Order of two Bloch levels at X in a tetragonal lattice with space group P4₂22

A particle in the infinite continuum has H = −∇² + V, with

V = −0.6 C₁ − 0.6 C₂ + 0.4 C₃ − C₄
C₁ = cos 2z
C₂ = cos x cos z − cos y cos z
C₃ = cos x cos 2z + cos y cos 2z
C₄ = sin x sin y sin z

The coordinates are the phases bᵢ·r of the cell's reciprocal basis, so ∇² = ∂x² + ∂y² + 0.25∂z², with energies in units of ħ²b₁²/2m. Reciprocal vectors G = (h, j, l) have integer entries, and |G|² = h² + j² + 0.25l².

At Bloch vector k = (1/2, 0, 0), sector A is odd under (x, y, z) → (−x, −y, z) and (−x, y, −z). Sector B is even under (−x, −y, z) and (−x, y, −z). Bound their lowest levels, E_A and E_B, and Δ = E_B − E_A.

Bounds are rounded outwards (lower ones down, upper ones up). Percentages, and bounds on Δ for this V, come from the printed numbers.

Term by term V ≥ −(0.6×1 + 0.6×2 + 0.4×2 + 1×1) = −3.6, and subdividing the cell proves V ≥ v = −1.81.

Sector A has symmetrized waves of kinetic energy 0.25, 0.5, 1.25, …, of which 19 are needed.

function | kinetic energy t | mean square
f₁ = sin(x/2) | 0.25 | 1/2
f₂ = sin(x/2) cos z | 0.5 | 1/4
f₃ = sin(x/2) cos y | 1.25 | 1/4
f₄ = sin(x/2) cos 2z | 1.25 | 1/4
f₅ = cos(x/2) sin y sin z | 1.5 | 1/8
f₆ = sin(x/2) cos y cos z | 1.5 | 1/8
f₇ = sin(3x/2) | 2.25 | 1/2
f₈ = sin(x/2) cos y cos 2z | 2.25 | 1/8
f₉ = sin(3x/2) cos z | 2.5 | 1/4
f₁₀ = sin(x/2) cos 3z | 2.5 | 1/4
f₁₁ = sin(3x/2) cos 2z | 3.25 | 1/4
f₁₂ = cos(3x/2) sin y sin z | 3.5 | 1/8
f₁₃ = cos(x/2) sin y sin 3z | 3.5 | 1/8
f₁₄ = sin(x/2) cos y cos 3z | 3.5 | 1/8
f₁₅ = sin(x/2) cos 4z | 4.25 | 1/4
f₁₆ = sin(3x/2) cos 3z | 4.5 | 1/4
f₁₇ = sin(x/2) cos y cos 4z | 5.25 | 1/8
f₁₈ = cos(3x/2) sin y sin 3z | 5.5 | 1/8
f₁₉ = sin(3x/2) cos 4z | 6.25 | 1/4

C₁f₁ = f₄
C₂f₁ = −(1/2) f₂ − f₆ + (1/2) f₉
C₃f₁ = −(1/2) f₄ + f₈ + (1/2) f₁₁
C₄f₁ = (1/2) f₅ − (1/2) f₁₂
Vf₁ = 0.3 f₂ − 0.8 f₄ − 0.5 f₅ + 0.6 f₆ + 0.4 f₈ − 0.3 f₉ + 0.2 f₁₁ + 0.5 f₁₂
C₁f₄ = (1/2) f₁ + (1/2) f₁₅
C₂f₄ = −(1/4) f₂ − (1/2) f₆ + (1/4) f₉ − (1/4) f₁₀ − (1/2) f₁₄ + (1/4) f₁₆
C₃f₄ = −(1/4) f₁ + (1/2) f₃ + (1/4) f₇ − (1/4) f₁₅ + (1/2) f₁₇ + (1/4) f₁₉
C₄f₄ = −(1/4) f₅ + (1/4) f₁₂ + (1/4) f₁₃ − (1/4) f₁₈
Vf₄ = −0.4 f₁ + 0.15 f₂ + 0.2 f₃ + 0.25 f₅ + 0.3 f₆ + 0.1 f₇ − 0.15 f₉ + 0.15 f₁₀ − 0.25 f₁₂ − 0.25 f₁₃ + 0.3 f₁₄ − 0.4 f₁₅ − 0.15 f₁₆ + 0.2 f₁₇ + 0.25 f₁₈ + 0.1 f₁₉

So f₁ has energy θ = 0.25, and squared couplings (after normalization) w₂ = 0.3²/2 = 0.045, w₄ = 0.8²/2 = 0.32, w₅ = 0.5²/4 = 0.0625, w₆ = 0.6²/4 = 0.09, w₈ = 0.4²/4 = 0.04, w₉ = 0.3²/2 = 0.045, w₁₁ = 0.2²/2 = 0.02 and w₁₂ = 0.5²/4 = 0.0625. Orthogonal to f₁ and f₄, H ≥ t + v ≥ 0.5 − 1.81 = −1.31. So E = −1.37 is a lower bound if the Schur complement of H − E on f₁ and f₄ is nonnegative. Each other function lowers that by at most the product of its couplings over t + v − E, which leaves 1/2 × [[a, b], [b, c]], with
a = 1.62 − 0.045/0.06 − 0.1525/1.06 − 0.04/1.81 − 0.045/2.06 − 0.02/2.81 − 0.0625/3.06 ≥ 0.654
c = 1.31 − 0.01125/0.06 − 0.02/0.81 − 0.038125/1.06 − 0.01/1.81 − 0.0225/2.06 − 0.05375/3.06 − 0.08/3.81 − 0.01125/4.06 − 0.01/4.81 − 0.015625/5.06 − 0.005/5.81 ≥ 0.998
|b| = |−0.4 − 0.0225/0.06 − 0.01375/1.06 − 0.0225/2.06 + 0.03125/3.06| ≤ 0.789
As a > 0 and ac ≥ b², E_A ≥ −1.37. From above, f₁ + u f₄ has energy (0.25 − 0.8 u + 0.625 u²)/(1 + 0.5 u²), and u = 0.64 gives E_A ≤ 0.00.

Sector B starts at t = 0.25, 0.5, 1.25, …, of which 16 are needed.

function | t | mean square
g₁ = cos(x/2) | 0.25 | 1/2
g₂ = cos(x/2) cos z | 0.5 | 1/4
g₃ = cos(x/2) cos y | 1.25 | 1/4
g₄ = cos(x/2) cos 2z | 1.25 | 1/4
g₅ = cos(x/2) cos y cos z | 1.5 | 1/8
g₆ = sin(x/2) sin y sin z | 1.5 | 1/8
g₇ = cos(3x/2) | 2.25 | 1/2
g₈ = cos(x/2) cos y cos 2z | 2.25 | 1/8
g₉ = sin(x/2) sin y sin 2z | 2.25 | 1/8
g₁₀ = cos(3x/2) cos z | 2.5 | 1/4
g₁₁ = cos(x/2) cos 3z | 2.5 | 1/4
g₁₂ = cos(3x/2) cos 2z | 3.25 | 1/4
g₁₃ = sin(3x/2) sin y sin z | 3.5 | 1/8
g₁₄ = cos(x/2) cos y cos 3z | 3.5 | 1/8
g₁₅ = sin(3x/2) sin y sin 2z | 4.25 | 1/8
g₁₆ = cos(3x/2) cos 3z | 4.5 | 1/4

C₁g₁ = g₄
C₂g₁ = (1/2) g₂ − g₅ + (1/2) g₁₀
C₃g₁ = (1/2) g₄ + g₈ + (1/2) g₁₂
C₄g₁ = (1/2) g₆ + (1/2) g₁₃
Vg₁ = −0.3 g₂ − 0.4 g₄ + 0.6 g₅ − 0.5 g₆ + 0.4 g₈ − 0.3 g₁₀ + 0.2 g₁₂ − 0.5 g₁₃
C₁g₂ = (1/2) g₂ + (1/2) g₁₁
C₂g₂ = (1/4) g₁ − (1/2) g₃ + (1/4) g₄ + (1/4) g₇ − (1/2) g₈ + (1/4) g₁₂
C₃g₂ = (1/4) g₂ + (1/2) g₅ + (1/4) g₁₀ + (1/4) g₁₁ + (1/2) g₁₄ + (1/4) g₁₆
C₄g₂ = (1/4) g₉ + (1/4) g₁₅
Vg₂ = −0.15 g₁ − 0.2 g₂ + 0.3 g₃ − 0.15 g₄ + 0.2 g₅ − 0.15 g₇ + 0.3 g₈ − 0.25 g₉ + 0.1 g₁₀ − 0.2 g₁₁ − 0.15 g₁₂ + 0.2 g₁₄ − 0.25 g₁₅ + 0.1 g₁₆

Here θ = 0.25, and w₂ = 0.3²/2 = 0.045, w₄ = 0.4²/2 = 0.08, w₅ = 0.6²/4 = 0.09, w₆ = 0.5²/4 = 0.0625, w₈ = 0.4²/4 = 0.04, w₁₀ = 0.3²/2 = 0.045, w₁₂ = 0.2²/2 = 0.02 and w₁₃ = 0.5²/4 = 0.0625. Keeping g₁ and g₂, with E = −0.84 below 1.25 − 1.81:
a = 1.09 − 0.08/0.28 − 0.1525/0.53 − 0.04/1.28 − 0.045/1.53 − 0.02/2.28 − 0.0625/2.53 ≥ 0.422
c = 0.57 − 0.05625/0.28 − 0.01/0.53 − 0.060625/1.28 − 0.025/1.53 − 0.01125/2.28 − 0.01/2.53 − 0.015625/3.28 − 0.005/3.53 ≥ 0.271
|b| = |−0.15 − 0.03/0.28 − 0.03/0.53 − 0.03/1.28 + 0.015/1.53 + 0.015/2.28| ≤ 0.321
As a > 0 and ac ≥ b², E_B ≥ −0.84. From above, g₁ + u g₂ has energy (0.25 − 0.3 u + 0.15 u²)/(1 + 0.5 u²), and u = 1.3 gives E_B ≤ 0.07.

So far −0.84 ≤ Δ ≤ 1.44, which leaves the order open. Now let P project on a sector's n functions of least kinetic energy, listed above or not. Ritz's upper bound ignores the rest. Schur's lower bound keeps the couplings to them, but lowers V to −1.81 among them. Aronszajn's lowers W = V + 1.81 ≥ 0 to WP(PWP)⁻¹PW, and also bounds the second level, which Temple's inequality needs.

sector | n | Ritz (upper) | Schur | Aronszajn | Temple | (upper − best lower)/splitting | time
A | 1 | 0.25 | −1.36 | −1.32 | no bound | 1880% | 5 ms
A | 4 | −0.22 | −0.65 | −0.56 | no bound | 407% | 5 ms
A | 9 | −0.28 | −0.47 | −0.43 | −1.64 | 180% | 6 ms
A | 21 | −0.364 | −0.377 | −0.376 | −0.489 | 14% | 7 ms
A | 49 | −0.37221 | −0.37263 | −0.37261 | −0.38077 | 0.48% | 13 ms
A | 113 | −0.3725500 | −0.3725521 | −0.3725520 | −0.3726265 | 0.0024% | 36 ms
A | 252 | −0.37255181 | −0.37255182 | −0.37255182 | −0.37255190 | 1.2×10⁻⁵% | 0.2 s
B | 1 | 0.25 | −1.35 | −1.32 | no bound | 1880% | 5 ms
B | 4 | −0.06 | −0.71 | −0.57 | no bound | 611% | 5 ms
B | 9 | −0.234 | −0.349 | −0.328 | −0.660 | 113% | 4 ms
B | 21 | −0.280 | −0.293 | −0.292 | −0.353 | 14% | 7 ms
B | 49 | −0.28869 | −0.28912 | −0.28910 | −0.29382 | 0.49% | 13 ms
B | 113 | −0.2890318 | −0.2890333 | −0.2890333 | −0.2890670 | 0.0018% | 36 ms

Hence 0.08351851 ≤ Δ ≤ 0.08352002, and A is lower. Among all the levels at this k (uncertified), E_A is band 1 and E_B is band 2.

First-order perturbation theory gives Δ = 0, missing the splitting. Second order gives 0.25 − 0.045/0.25 − 0.32/1 − 0.1525/1.25 − 0.04/2 − 0.045/2.25 − 0.02/3 − 0.0625/3.25 ≈ −0.438 for A, which is provably too low, by about 78% of |Δ|. For B it gives 0.25 − 0.045/0.25 − 0.08/1 − 0.1525/1.25 − 0.04/2 − 0.045/2.25 − 0.02/3 − 0.0625/3.25 ≈ −0.198, which is provably too high, by about 109% of |Δ|.

With λV in place of V, the two unrounded second-order sums predict Δ ≈ 0.24 λ².

λ | predicted | certified Δ
−1 | 0.240 | [0.132, 0.133]
0.25 | 0.0150 | [0.0154, 0.0155]
0.5 | 0.0600 | [0.0483, 0.0484]
1 | 0.240 | [0.0835, 0.0836]
2 | 0.960 | [0.0729, 0.0730]
4 | 3.84 | [0.0327, 0.0328]